Lehmann's bounds on two ¹Σ⁺ levels of two electrons on charges 3/2 and 3/4 at R = 2 bohr

Two electrons move in the continuum around fixed point charges: X(1) and X(2) are a distance R apart, where R = 2. In atomic units Ĥ = h₁ + h₂ + 1/r₁₂, with h = −∇²/2 − (3/2)/r_X(1) − (3/4)/r_X(2). Energies omit the Coulomb energy among the centres, (9/8)/2 = 0.5625. The point group is C∞v, of whose rotations about the z axis only multiples of 45° are used to sort the states. In the sector ¹Σ⁺ (totally symmetric), the levels are E₀ ≤ E₁ ≤ …, with each multiplet counted once. Enclose the lowest few together.

Energy bounds are rounded outwards (lower ones and ρ down, upper ones up), and certified gaps are rounded up. The height above E₀ and its percentage come from the printed bounds.

The states of h below −0.125 are counted by the eigenvalues above 1 of its Birman–Schwinger kernel. Expanding that in 1300 Sturmians, with a bound on the rest, shows that eigenvalue number 31 is at most 0.925, so there are only 30: 10×σ + 6×π + 3×δ + φ. Gaussian orbitals |i⟩ approximate those, and 7×σ + 3×π + δ more allow for correlation. Bounds on their residuals prove h ≥ Σ eᵢ|i⟩⟨i| − 0.125(1 − P), where P projects on all 45. These are the main ones used below, with their radius about the centre of charge, their mean inverse distance from each kind of centre (which shows where they sit) and their e:

orbital | √⟨r²⟩ | ⟨1/r_X(1)⟩ | ⟨1/r_X(2)⟩ | e
1σ | 1.26 | 1.47 | 0.56 | −1.5164
2σ | 2.17 | 0.59 | 0.90 | −0.7811
3σ | 3.81 | 0.42 | 0.28 | −0.4710
4σ | 5.5 | 0.25 | 0.31 | −0.3109
5σ | 4.6 | 0.28 | 0.30 | −0.3017
6σ | 7.8 | 0.20 | 0.16 | −0.2293
7σ | 10 | 0.14 | 0.16 | −0.1694

Without repulsion a configuration has its bare energy, the sum of its e. A state with an electron outside P is only known to lie above −1.5164 − 0.125 = −1.6414, a ceiling on every bound from these orbitals. Bazley's projection restores part of the repulsion: by Cauchy–Schwarz, 1/r₁₂ is at least the operator that is (Q r₁₂ Q)⁻¹ on a set Q of configurations and 0 elsewhere, so that replacement lowers every level.

Alone in Q, a configuration is lifted by 1/⟨r₁₂⟩, which is less than its true ⟨1/r₁₂⟩, while the others stay at their bare energies. The lowest few are:

sector | configuration | bare | ⟨r₁₂⟩ | bare + 1/⟨r₁₂⟩ | ⟨1/r₁₂⟩
¹Σ⁺ | (1σ)² | −1.5164 − 1.5164 = −3.0328 | 1.479 | −2.36 | 0.921
¹Σ⁺ | 1σ 2σ | −1.5164 − 0.7811 = −2.2975 | 2.284 | −1.86 | 0.605
¹Σ⁺ | 1σ 3σ | −1.5164 − 0.4710 = −1.9874 | 3.521 | −1.70 | 0.397
¹Σ⁺ | 1σ 4σ | −1.5164 − 0.3109 = −1.8273 | 5.404 | −1.64 | 0.247
¹Σ⁺ | 1σ 5σ | −1.5164 − 0.3017 = −1.8181 | 4.447 | −1.59 | 0.286
¹Σ⁺ | 1σ 6σ | −1.5164 − 0.2293 = −1.7457 | 7.222 | −1.61 | 0.195
¹Σ⁺ | 1σ 7σ | −1.5164 − 0.1694 = −1.6858 | 9.849 | −1.58 | 0.138

That projection supplies a ρ ≤ Eₙ. Take the lowest n Ritz functions ψ of K correlated Gaussians, with upper bounds λ and residuals r = (Ĥ − λ)ψ. If their matrix of (Ĥ − x)(Ĥ − ρ) has k negative eigenvalues, then at least k levels lie between x and ρ, so Eₙ₋ₖ > x. That is Lehmann's bound. Even with half its kinetic energy, h is certified to stay above −2.7. So with T the electrons' kinetic energy and any s > 0, Ĥ + c ≥ (T + s)/2 for c = 5.4 + s/2. Dividing the product by Ĥ + c gives a weighted bound, in which (ρ + c)μ takes the place of ‖r‖² when x is near λ, for a certified μ ≥ 2⟨r|(T + s)⁻¹|r⟩. For comparison, "one by one" estimates the gap from applying that to single functions from the top down, each taking as its ρ the better of the result for the level above and Bazley's bound on it.

¹Σ⁺ has 17·18/2 (σ⊗σ) + 9·10/2 (π⊗π) + 4·5/2 (δ⊗δ) + 1·2/2 (φ⊗φ) = 209 configurations. With Q made from the lowest orbitals:

orbitals | size of Q | E₀ ≥ | E₁ ≥ | E₂ ≥
1 | 1 | −2.3565 | −2.2975 | −1.9874
2 | 3 | −2.3501 | −1.9874 | −1.8304
4 | 4 | −2.3471 | −1.9874 | −1.8302
5 | 7 | −2.3376 | −1.8295 | −1.8273
7 | 16 | −2.3360 | −1.8283 | −1.7457
13 | 22 | −2.3347 | −1.8273 | −1.7457
17 | 52 | −2.3318 | −1.8257 | −1.6935
30 | 83 | −2.3303 | −1.8253 | −1.6932
37 | 134 | −2.3182 | −1.8159 | −1.6905
45 | 209 | −2.2804 | −1.7979 | −1.6852

Take n = 2, ρ = −1.686, s = 2 and c = 6.4. In brackets is each Ritz value's gap to its weighted lower bound, with both rounded outwards:

K | λ₀ | λ₁ | seconds
8 | −2.235 (1.525) | −1.748 (0.805) | 0.2
16 | −2.250 (0.180) | −1.776 (0.588) | 0.4
32 | −2.255 (0.023) | −1.784 (0.165) | 0.9
64 | −2.2569 (0.0026) | −1.785 (0.022) | 2.6
128 | −2.25705 (0.00026) | −1.7860 (0.0021) | 7.2
256 | −2.257069 (0.000024) | −1.78601 (0.00028) | 26

At K = 256, the certified gaps compare with the estimates from the matrix's diagonal alone:

level | ‖r‖²/(ρ − λ) | unweighted gap | μ(ρ + c)/(ρ − λ) | weighted gap | one by one
E₀ | 0.0279/0.571069 ≈ 0.049 | 0.050 | 2.78×10⁻⁶·4.714/0.571069 ≈ 2.3×10⁻⁵ | 0.000024 | 2.7×10⁻⁵
E₁ | 0.0284/0.10001 ≈ 0.28 | 0.29 | 5.65×10⁻⁶·4.714/0.10001 ≈ 0.00027 | 0.00028 | 0.00027

level | leading configurations (uncertified) | best enclosure | height above E₀
E₀ | (1σ)² 87%, 1σ 2σ 6% | [−2.257093, −2.257069] | —
E₁ | 1σ 2σ 70%, 1σ 4σ 19% | [−1.78629, −1.78601] | [0.470779, 0.471083] (±0.032%)